Where Temple's bound loses for ¹Σ⁺, ³Σ⁺ and ³Π in two electrons on charges 1, 1, 1 and 1/2 (line, R = 2 bohr)

Two electrons move in the continuum around fixed point charges: X(1), X(2), X(3) and X(4) lie on a line in that order, with spacing R, where R = 2. In atomic units Ĥ = h₁ + h₂ + 1/r₁₂, with h = −∇²/2 − 1/r_X(1) − 1/r_X(2) − 1/r_X(3) − (1/2)/r_X(4). Energies omit the Coulomb energy among the centres, (1/2)/2 + 2·1/2 + (1/2)/4 + 1/4 + (1/2)/6 ≈ 1.708. The point group is C∞v, of whose rotations about the z axis only multiples of 45° are used to sort the states. In each of the sectors ¹Σ⁺ (totally symmetric), ³Σ⁺ and ³Π (transforming like x), the levels are E₀ ≤ E₁ ≤ …, with each multiplet counted once. How is a trial function's residual spread over kinetic energy, and what does weighting it gain?

Bounds are rounded outwards (lower ones and ρ down, upper ones up), and gaps and percentages come from the printed numbers. Gaps, w and w·m are rounded up, and shares of ‖r‖² down.

Certified lower bounds on the levels of h include −1.6646 (1σ), −1.3446 (2σ), −1.0091 (3σ), −0.8616 (1π), −0.6948 (4σ) and −0.6298 (2π). Their sums bound the levels of Ĥ, as the repulsion is positive. Bazley's projection, 1/r₁₂ ≥ (Q r₁₂ Q)⁻¹ with Q spanned by the pairs of 34 orbitals, restores part of it:

sector | some low configurations without repulsion | Bazley's E₀ ≥ | Bazley's E₁ ≥
¹Σ⁺ | (1σ)² −3.3292, 1σ 2σ −3.0092, (2σ)² −2.6892 | −2.8100 | −2.4900
³Σ⁺ | 1σ 2σ −3.0092, 1σ 3σ −2.6737, 1σ 4σ −2.3594 | −2.6726 | −2.3315
³Π | 1σ 1π −2.5262, 1σ 2π −2.2944, 2σ 1π −2.2062 | −2.1903 | −2.0282

For a normalized ψ of K symmetrized correlated Gaussians, λ = ⟨Ĥ⟩ is an upper bound and r = (Ĥ − λ)ψ is the residual. If λ < ρ ≤ E₁, then (Ĥ − E₀)(Ĥ − ρ) ≥ 0, which gives Temple's E₀ ≥ λ − ‖r‖²/(ρ − λ). Even with half its kinetic energy, h is certified to stay above −2.3. So with T the electrons' kinetic energy and any s > 0, Ĥ + c ≥ (T + s)/2 for c = 4.6 + s/2. Dividing the product by Ĥ + c discounts the residual's short wavelengths, and gives the weighted bound E₀ ≥ λ − μ(ρ + c)/(ρ − λ) for a certified μ ≥ 2⟨r|(T + s)⁻¹|r⟩. Both norms are rounded up far enough to cover the rounding of λ.

Both norms come from m(t) = ⟨r|exp(−tT)|r⟩, in which kinetic energies above about 1/t are damped: ‖r‖² = m(0), and μ must be at least 2∫exp(−st)m(t)dt over t > 0. That integrand is convex, so trapezoids overestimate it, and any μ ≥ Σ w·m will do. The weight w is exp(−st) times the lengths of the intervals beside t, with 2/s for the unbounded one. Each sector's first table has m for several bases, and that sum for the largest, all rounded up. Its second compares some smaller bases' gaps with their error, estimated by the height δ of their λ above the best one.

¹Σ⁺ has ρ = −2.49, s = 1 and c = 5.1:

t | m, K = 16 | m, K = 64 | m, K = 256 | w | w·m
0 | 0.389 | 0.109 | 0.0167 | 2.00×10⁻⁵ | 3.34×10⁻⁷
2×10⁻⁵ | not computed | not computed | 0.00259 | 0.000100 | 2.59×10⁻⁷
0.0001 | not computed | not computed | 0.000966 | 0.000480 | 4.64×10⁻⁷
0.0005 | not computed | 0.0241 | 0.000304 | 0.00190 | 5.78×10⁻⁷
0.002 | 0.176 | 0.0105 | 0.000111 | 0.00949 | 1.06×10⁻⁶
0.01 | 0.0750 | 0.00332 | 3.21×10⁻⁵ | 0.0476 | 1.53×10⁻⁶
0.05 | 0.0240 | 0.000822 | 7.87×10⁻⁶ | 0.181 | 1.43×10⁻⁶
0.2 | 0.00623 | 0.000171 | 1.35×10⁻⁶ | 0.778 | 1.06×10⁻⁶
1 | 0.000486 | 1.32×10⁻⁵ | 9.22×10⁻⁸ | 1.04 | 9.59×10⁻⁸

The sum is at most 6.82×10⁻⁶. With μ = 6.82×10⁻⁶ and λ = −2.7957890 the gap is 6.82×10⁻⁶·2.61/0.3057890 ≤ 0.0000583, against Temple's 0.0167/0.3057890 ≤ 0.0547. So E₀ ∈ [−2.7958473, −2.7957890].

K | λ | δ | ‖r‖² | μ | Temple gap/δ | weighted gap/δ
2 | −2.649 | 0.147 | 0.787 | 0.194 | 34 | 22
4 | −2.731 | 0.0648 | 0.775 | 0.111 | 50 | 19
8 | −2.770 | 0.0258 | 0.585 | 0.0505 | 81 | 18
32 | −2.7939 | 0.00189 | 0.225 | 0.00432 | 392 | 20
64 | −2.79553 | 0.000259 | 0.109 | 0.000654 | 1377 | 22

³Σ⁺ has ρ = −2.332, s = 1 and c = 5.1:

t | m, K = 16 | m, K = 64 | m, K = 256 | w | w·m
0 | 0.375 | 0.0966 | 0.0183 | 2.00×10⁻⁵ | 3.66×10⁻⁷
2×10⁻⁵ | not computed | not computed | 0.00258 | 0.000100 | 2.58×10⁻⁷
0.0001 | not computed | not computed | 0.000760 | 0.000480 | 3.65×10⁻⁷
0.0005 | not computed | 0.0183 | 0.000216 | 0.00190 | 4.11×10⁻⁷
0.002 | 0.159 | 0.00743 | 7.90×10⁻⁵ | 0.00949 | 7.50×10⁻⁷
0.01 | 0.0650 | 0.00235 | 2.40×10⁻⁵ | 0.0476 | 1.15×10⁻⁶
0.05 | 0.0177 | 0.000657 | 5.97×10⁻⁶ | 0.181 | 1.09×10⁻⁶
0.2 | 0.00429 | 0.000143 | 1.12×10⁻⁶ | 0.778 | 8.72×10⁻⁷
1 | 0.000401 | 8.53×10⁻⁶ | 8.25×10⁻⁸ | 1.04 | 8.58×10⁻⁸

The sum is at most 5.35×10⁻⁶. With μ = 5.35×10⁻⁶ and λ = −2.6679405 the gap is 5.35×10⁻⁶·2.768/0.3359405 ≤ 0.0000441, against Temple's 0.0183/0.3359405 ≤ 0.0545. So E₀ ∈ [−2.6679846, −2.6679405].

K | λ | δ | ‖r‖² | μ | Temple gap/δ | weighted gap/δ
4 | −2.607 | 0.0609 | 0.758 | 0.0908 | 45 | 15
8 | −2.646 | 0.0219 | 0.554 | 0.0388 | 81 | 16
16 | −2.6620 | 0.00594 | 0.375 | 0.0124 | 191 | 18
32 | −2.6666 | 0.00134 | 0.218 | 0.00316 | 486 | 20
64 | −2.66774 | 0.000201 | 0.0966 | 0.000506 | 1431 | 21

³Π has ρ = −2.029, s = 1 and c = 5.1 (its Gaussians also reach ³Φ, which Bazley's bound puts above −1.9716):

t | m, K = 16 | m, K = 64 | m, K = 256 | w | w·m
0 | 0.199 | 0.0547 | 0.0166 | 0.000100 | 1.66×10⁻⁶
0.0001 | not computed | not computed | 0.00154 | 0.000500 | 7.70×10⁻⁷
0.0005 | not computed | 0.0110 | 0.000506 | 0.00190 | 9.62×10⁻⁷
0.002 | 0.0860 | 0.00491 | 0.000219 | 0.00949 | 2.08×10⁻⁶
0.01 | 0.0335 | 0.00185 | 8.64×10⁻⁵ | 0.0476 | 4.12×10⁻⁶
0.05 | 0.0111 | 0.000566 | 2.97×10⁻⁵ | 0.181 | 5.38×10⁻⁶
0.2 | 0.00362 | 0.000145 | 7.44×10⁻⁶ | 0.778 | 5.79×10⁻⁶
1 | 0.000395 | 1.27×10⁻⁵ | 6.95×10⁻⁷ | 1.04 | 7.23×10⁻⁷

The sum is at most 2.15×10⁻⁵. With μ = 2.15×10⁻⁵ and λ = −2.185103 the gap is 2.15×10⁻⁵·3.071/0.156103 ≤ 0.000423, against Temple's 0.0166/0.156103 ≤ 0.107. So E₀ ∈ [−2.185526, −2.185103].

K | λ | δ | ‖r‖² | μ | Temple gap/δ | weighted gap/δ
2 | −2.077 | 0.108 | 0.386 | 0.0962 | 74 | 57
4 | −2.147 | 0.0381 | 0.385 | 0.0527 | 86 | 36
8 | −2.171 | 0.0141 | 0.296 | 0.0234 | 148 | 36
16 | −2.1804 | 0.00470 | 0.199 | 0.00806 | 280 | 35
32 | −2.1841 | 0.00100 | 0.110 | 0.00207 | 709 | 41

At most 2.72 m(t) of ‖r‖² can lie at kinetic energies T < 1/t, so the rest lies higher. That share is shown for the largest basis, using a lower bound on its ‖r‖². The table also gives the factors by which the error and the two norms fall as K grows, and the enclosure's width relative to the ionization energy (the ion's ground energy, from a separate trial function, less this level's upper bound: −1.664 + 2.795 = 1.131 for ¹Σ⁺, −1.664 + 2.667 = 1.003 for ³Σ⁺, −1.664 + 2.185 = 0.521 for ³Π).

sector | share of ‖r‖² | K | δ falls by | μ by | ‖r‖² by | width | seconds for the largest basis
¹Σ⁺ | 1 − 2.72·0.000966/0.0166 ≥ 84% at T > 10000 | 8 → 64 | 100 | 77 | 5.4 | 0.0052% | 43
³Σ⁺ | 1 − 2.72·0.000760/0.0182 ≥ 88% at T > 10000 | 16 → 64 | 30 | 25 | 3.9 | 0.0044% | 44
³Π | 1 − 2.72·0.00154/0.0165 ≥ 74% at T > 10000 | 8 → 32 | 14 | 11 | 2.7 | 0.081% | 74